Error bounds on the π population of C6 in 1,2-oxaborine

1,2-Oxaborine, C₄H₅BO, is the planar ring O–BH–CH–CH–CH–CH, numbered 1 to 6 in that order. The ring atoms lie on a circle in the yz plane, with z pointing from its centre to O1 and numbers increasing from +z towards +y, and outside bonds are radial. It has O1–B2 = 1.39, B2–C3 = 1.53, C3–C4 = 1.38, C4–C5 = 1.43, C5–C6 = 1.37, C6–O1 = 1.33, B–H = 1.19 and C–H = 1.09 Å. Ĥ is the Coulomb Hamiltonian of 6 π electrons (36 more are frozen) in 6 orbitals: π₁² π₂² π₃² of Hartree–Fock (RHF) in cc-pVDZ, and the 3 virtual π combinations closest to the STO-3G space. Its rounded integrals define a finite-basis problem, not the continuum one. Energies are in mEh, with totals counted from E(RHF) = −253.974 Eh. The Fock levels are π₁ −606 (66% on O1), π₂ −424 (36% on C4), π₃ −318 (32% on C3), π₄ 184 (30% on C4), π₅ 263 (41% on B2) and π₆ 430 (25% on C3). Percentages are uncertified weights of orbitals on atoms and, below, of vectors in excitations i → a of the RHF determinant (only the largest are listed).

ψ is the lowest of 175 ¹A′ states (in Cs), and A is the π population of C6, the number of electrons in its atomic orbital. Operators are projected on these states. Atomic orbitals are the valence STO-3G functions, projected on the active orbitals and Löwdin-orthogonalized. Enclose ⟨A⟩ in ψ from the means E, a and standard deviations σ, Δ of Ĥ, A in trial states φ: configuration interaction truncated by excitation rank. A sharp floor under the second level may be used. Bounds are rounded outwards. Widths are taken from the printed bounds; other table entries, intermediate steps and diagnostics use unrounded values.

As an exception, ratios quoted in the text come from the printed numbers. Bounds on sin θ and the margin after ± are rounded up, and the worst-case cos θ down.

The one-electron matrix of A has the rounded eigenvalues 0 (×5), 1. Filling the unrounded ones from either end with 3 pairs gives A₋ = 0 ≤ A ≤ A₊ = 2. Shell by shell, RHF gives 2×0.1900 (π₁) + 2×0.0301 (π₂) + 2×0.2460 (π₃) ≈ 0.932. The determinant's Δ² = 2×0.238² (π₃ → π₄) + 2×0.226² (π₃ → π₅) + 2×0.209² (π₁ → π₄) + 2×0.199² (π₁ → π₅) + 2×0.153² (π₃ → π₆) + 2×0.135² (π₁ → π₆) + … ≈ 0.705², and its σ² = 208² is 11% π₂ π₃ → π₄ π₆, 10% π₂² → π₄² and 9.8% π₂ π₃ → π₄ π₅. The second ¹A′ level (59% π₃ → π₄), rounded down, is β = 224. A verified Cholesky factorization of Ĥ − β plus a rank-one term proves that only ψ lies below it (this step needs the whole matrix, and is not timed below).

Write ψ = φ cos θ + χ sin θ, with χ ⊥ φ. Any admixture of levels above β adds to the spread of φ's energy, so (Temple, Eckart) tan θ ≤ σ/(β − E), which for CISD is 57.25/(224 + 51.0): at worst, sin θ = 0.2039 and cos θ = 0.9789. If B ⪰ 0 has mean b in φ, Cauchy–Schwarz gives ⟨B⟩ ≥ ⟨ψ|B|φ⟩²/b ≥ (b cos θ − Δ sin θ)²/b for a positive bracket (Weinhold). Here a = 0.971 and Δ = 0.6043. For B = A the bracket is 0.971×0.9789 − 0.6043×0.2039 = 0.827, so ⟨A⟩ ≥ 0.827²/0.971 ≈ 0.70. For B = 2 − A the bracket is 1.029×0.9789 − 0.6043×0.2039 = 0.884, so ⟨A⟩ ≤ 2 − 0.884²/1.029 ≈ 1.25. Without Δ, the bound a ± (A₊ − A₋) sin θ = 0.971 ± 0.408 is 1.5 times as wide.

The same steps for each trial state, with the milliseconds taken to find it, give:
φ | dimension | ms | E | σ | a | Δ | sin θ ≤ | lower | upper
RHF | 1 | <0.1 | 0.0 | 208 | 0.932 | 0.705 | 0.680 | 0.04 | 1.92
CISD | 55 | 0.4 | −51.0 | 57.3 | 0.971 | 0.604 | 0.204 | 0.70 | 1.25
CISDT | 120 | 1 | −51.6 | 50.9 | 0.974 | 0.603 | 0.182 | 0.73 | 1.22
CISDTQ | 165 | 2 | −53.2 | 5.55 | 0.975 | 0.597 | 0.0201 | 0.950 | 0.999
CISDTQ5 | 174 | 3 | −53.2 | 4.21 | 0.975 | 0.597 | 0.0153 | 0.956 | 0.993

The RHF value, 0.9321, is first excluded by CISDTQ, and CISDTQ5 proves that correlation in this space raises ⟨A⟩ by 0.023 to 0.061. The width at CISDTQ5 is 87% of 0.0425, the distance from RHF's 0.9321 to the uncertified true 0.9746.

Diagonalization (uncertified) gives E₀ = −53.19 and ⟨A⟩ = 0.9746, and locates the slack. For some of the trial states, the table compares the bound on sin θ that an exact E₀ would allow with the true value, and then shows what the error χ is made of and how much it changes ⟨A⟩:
φ | E − E₀ | Eckart's √((E − E₀)/(β − E₀)) | true sin θ | χ | unsigned cosine of χ and (A − a)φ | linear term, sin 2θ ⟨χ, Aφ⟩ | ⟨A⟩ − a
CISD | 2.2 | 0.090 | 0.042 | 57% quadruples | 0.064 | 0.0032 | 0.0032
CISDT | 1.6 | 0.076 | 0.033 | 92% quadruples | 0.017 | 0.00069 | 0.00085
CISDTQ | 0.012 | 0.0067 | 0.0023 | 57% 5-fold excitations | 0.0037 | 9.9×10⁻⁶ | 9.5×10⁻⁶
CISDTQ5 | 0.0061 | 0.0047 | 0.0015 | 98% 6-fold excitations | 0.0016 | −2.7×10⁻⁶ | −2.5×10⁻⁶

At CISDT, the bound on sin θ is 5.5 times the truth: it allows for an error only 277 above E₀, while the root-mean-square excitation is 1550. For CISDT, (A − a)φ is 95% singles and χ mainly quadruples, and taking the two as parallel overstates the linear term 59-fold.

With CISDTQ5's sin θ ≤ 0.0153, the same quantity at some other places is bounded too:
place | range | RHF | a | Δ | lower | upper
O1 | [0, 2] | 1.663 | 1.635 | 0.512 | 1.618 | 1.651
B2 | [0, 2] | 0.387 | 0.405 | 0.539 | 0.388 | 0.422
C3 | [0, 2] | 1.028 | 0.998 | 0.600 | 0.979 | 1.017
C4 | [0, 2] | 0.879 | 0.910 | 0.599 | 0.891 | 0.929
C5 | [0, 2] | 1.111 | 1.079 | 0.601 | 1.060 | 1.098

This proves the order B2 < C4 < {C6, C3} < C5 < O1.